Quantum Max Cut on a graph with 7 vertices and 14 edges

On 7 qubits, hᵢⱼ = (1 − SWAPᵢⱼ)/2 projects on a singlet. Bound the top eigenvalue λ of Σ hᵢⱼ over the 14 edges 1–2, 1–7, 2–3, 2–5, 2–6, 3–4, 3–6, 3–7, 4–5, 4–6, 4–7, 5–6, 5–7, 6–7.

Bounds are rounded outwards (lower ones down, upper ones up). Percentages come from the printed bounds, and the share of λ that the matching achieves is rounded down.

Any state's score bounds λ from below. A maximum cut, {1,3,5,6} | {2,4,7}, misses 3–6, 4–7, 5–6, and scores 11/2 as a product state. Singlets on the matching 2–6, 3–4, 5–7 leave 1/4 on the other edges, and score 3 + 11/4 = 5.75.

From above, a star of d edges has Σh ≤ (d+1)/2, so the positive parts of 2⟨h⟩ − 1 form a fractional matching. Its dual, yᵢ + yⱼ ≥ 1 with y = 1/2 on every vertex, gives λ ≤ (14 + 3.5)/2 = 8.75.

Squares of Hermitian operators are nonnegative, and expand by h² = h and {hᵢⱼ, hᵢₖ} = (hᵢⱼ + hᵢₖ − hⱼₖ)/2. Images are under (3 5).
  (4 − 2h₁₂ − 3h₁₇)² = 16 − 9h₁₂ − 12h₁₇ − 3h₂₇, weight 39
  (7 − 3(h₁₂ + h₂₃ + h₂₅ + h₂₆))² = 49 − 19.5(h₁₂ + h₂₃ + h₂₅ + h₂₆) − 4.5(h₁₃ + h₁₅ + h₁₆ + h₃₅ + h₃₆ + h₅₆), weight 26
  (10 − 4(h₂₃ + h₃₇) − 5h₃₄ − 6h₃₆)² = 100 − 34(h₂₃ + h₃₇) − 40h₃₄ − 45h₃₆ − 10(h₂₄ + h₄₇) − 12(h₂₆ + h₆₇) − 8h₂₇ − 15h₄₆, weight 8, 2 images
  (2 − (h₃₄ + h₄₅ + h₄₆ + h₄₇))² = 4 − 1.5(h₃₄ + h₄₅ + h₄₆ + h₄₇) − 0.5(h₃₅ + h₃₆ + h₃₇ + h₅₆ + h₅₇ + h₆₇), weight 279
  (2 − (h₂₆ + h₃₆ + h₄₆ + h₅₆ + h₆₇))² = 4 − (h₂₆ + h₃₆ + h₄₆ + h₅₆ + h₆₇) − 0.5(h₂₃ + h₂₄ + h₂₅ + h₂₇ + h₃₄ + h₃₅ + h₃₇ + h₄₅ + h₄₇ + h₅₇), weight 161
  (5 − 2(h₁₇ + h₃₇ + h₅₇ + h₆₇) − h₄₇)² = 25 − 9(h₁₇ + h₃₇ + h₅₇ + h₆₇) − 5h₄₇ − 2(h₁₃ + h₁₅ + h₁₆ + h₃₅ + h₃₆ + h₅₆) − (h₁₄ + h₃₄ + h₄₅ + h₄₆), weight 41
The weighted sum is ≥ 0, with constant 39×16 + 26×49 + 2×8×100 + 279×4 + 161×4 + 41×25 = 6283. Dropping non-edges, each coefficient of −h should reach 860:
  1–2: 39×9 + 26×19.5 = 858, short by 2
  1–7: 39×12 + 41×9 = 837, short by 23
  2–3, 2–5: 26×19.5 + 8×34 + 161×0.5 = 859.5, short by 0.5 each
  2–6: 26×19.5 + 2×8×12 + 161×1 = 860
  3–4, 4–5: 8×40 + 279×1.5 + 161×0.5 + 41×1 = 860
  3–6, 5–6: 26×4.5 + 8×45 + 279×0.5 + 161×1 + 41×2 = 859.5, short by 0.5 each
  3–7, 5–7: 8×34 + 279×0.5 + 161×0.5 + 41×9 = 861
  4–6: 2×8×15 + 279×1.5 + 161×1 + 41×1 = 860.5
  4–7: 2×8×10 + 279×1.5 + 161×0.5 + 41×5 = 864
  6–7: 2×8×12 + 279×0.5 + 161×1 + 41×9 = 861.5
Since h ≤ 1, λ ≤ (6283 + 27)/860 < 7.3373.

Diagonalization certifies 6.97174 ≤ λ ≤ 6.97175. Measured from the lower end, the stars are 26% off and these squares 5.2%. At level k of a hierarchy, a semidefinite program finds the best sum of squares of degree-k polynomials in Paulis or swaps:
  Pauli level 1 (16 moments): λ ≤ 9.5001, 36% off
  swap level 1 (81 moments): λ ≤ 7.0187, 0.67% off
  Pauli level 2 (81 moments): λ ≤ 6.9836, 0.17% off
  swap level 2 (141 moments, 0.5 s): λ ≤ 6.97175, <0.001% off

Uncertified ⟨h⟩ at swap level 1 (in brackets, the top eigenstate), for one edge of each symmetry class: 0.67 (0.63) on 1–2, 0.72 (0.67) on 1–7, 0.59 (0.62) on 2–3, 0.52 (0.62) on 2–6, 0.70 (0.66) on 3–4, 0.18 (0.00) on 3–6, 0.53 (0.60) on 3–7, 0.48 (0.66) on 4–6, 0.07 (0.03) on 4–7, 0.57 (0.60) on 6–7. The relaxation puts 7.654 on the 21 pairs within {1…7}, where a total spin ≥ 1/2 allows (7 − 1)(7 + 3)/8 = 7.5. That constraint alone gives 6.97175, closing over 99% of the gap.

Total spin 7/2 scores 0. For each lower total spin S, the top eigenvalue, and its bound from swap level 1 with ⟨hS²⟩ = S(S+1)⟨h⟩ imposed:
  S = 5/2, irrep [6,1], dimension 7 − 1 = 6: x/2 ≈ 3.352, where x⁴ − 18x³ + 115x² − 304x + 273 = 0; bound 3.353
  S = 3/2, irrep [5,2], dimension 21 − 7 = 14: 5.687; bound 5.688
  S = 1/2, irrep [4,3], dimension 35 − 21 = 14: x/2 ≈ 6.972, where x⁴ − 42x³ + 651x² − 4416x + 11065 = 0; bound 6.972
Only S = 1/2 has a bound reaching λ.

By the printed squares alone, the matching achieves 5.75/7.3373 ≥ 78.3% of λ.